Inner projections for a two-electron quantum dot

Two electrons in ℝ² have H = ½(p₁² + p₂² + r₁² + r₂²) + V in oscillator units, with V = 2/r at distance r. In effective atomic units that is ω = 1/4. E is the second level with relative angular momentum 2 (a singlet) and an unexcited centre of mass.

Bounds are rounded outwards (lower ones down, upper ones up). Gaps come from the printed numbers.

Write the state as f(r) times the free r² exp(−r²/4). On f, H = 4 + K + V, and means ⟨…⟩ have the weight r⁵ exp(−r²/2). Here Krᵏ = k rᵏ − k(k + 4) rᵏ⁻², so Kr = −5/r + r and Kr² = −12 + 2r². Its levels are 0, 2, 4, 6, … ⟨Krᵏ⟩ = 0 and ⟨r⟩ = μ = (15/8)√(π/2) ≈ 2.349964 give ⟨r⁻¹⟩ = (1/5)μ, ⟨r²⟩ = 6, ⟨r³⟩ = 7μ, ⟨r⁴⟩ = 48 and ⟨r⁵⟩ = 63μ.

Schwarz's inequality gives V ≥ |g⟩⟨g|/⟨g²/V⟩ for any g. Choosing g = (K − ε)f makes this weaker repulsion solvable: it lifts as many of K's levels above ε as the quadratic form G = ⟨fg⟩ + ⟨g²/V⟩ has negative directions. Try f = 1 − (1/6)r², with Kf = 2 − (1/3)r² and 1/V = r/2:
⟨f²⟩ = ⟨1 − (1/3)r² + (1/36)r⁴⟩ = 1 − 2 + 4/3 = 1/3
⟨rf²⟩ = ⟨r − (1/3)r³ + (1/36)r⁵⟩ = μ − (7/3)μ + (7/4)μ = (5/12)μ.
So G ≈ 0.48958(ε − 2)² − 0.33333(ε − 2), negative from 2.000 to 2.681. Hence E − 4 ≥ 2.680.

At ε = 2.819, one of two levels must be lifted:
f = 1 + 1.243r − 0.6256r²
g = −6.215/r + 4.6882 − 2.261017r + 0.5123664r²
⟨fg⟩ ≈ ⟨−6.215/r − 3.037045 + 7.4545196r − 5.2310157r² + 2.0513637r³ − 0.32053642r⁴⟩ ≈ −1.46762
⟨g²/V⟩ ≈ ⟨19.313113/r − 29.137163 + 25.04183r − 13.784457r² + 4.9581751r³ − 1.1584691r⁴ + 0.13125966r⁵⟩ ≈ 1.46743.
G ≈ −0.00019 < 0, so E − 4 ≥ 2.819. Bazley's projection on 2, 3, 4, 8 and 16 of K's eigenfunctions gives 2.753, 2.810, 2.823, 2.8328 and 2.83440.

Building f from the first n of 1, r, r², …, with Rayleigh–Ritz in the same, encloses E − 4. Gaps are relative to V's shift of this level, about 0.835.
n | lower | upper | gap | time
3 | 2.819 | 2.840 | 2.5% | 10 ms
4 | 2.834740 | 2.834753 | 0.0016% | 10 ms
6 | 2.8347505745 | 2.8347505777 | 3.8×10⁻⁷% | 20 ms
So 6.8347505745 ≤ E ≤ 6.8347505777.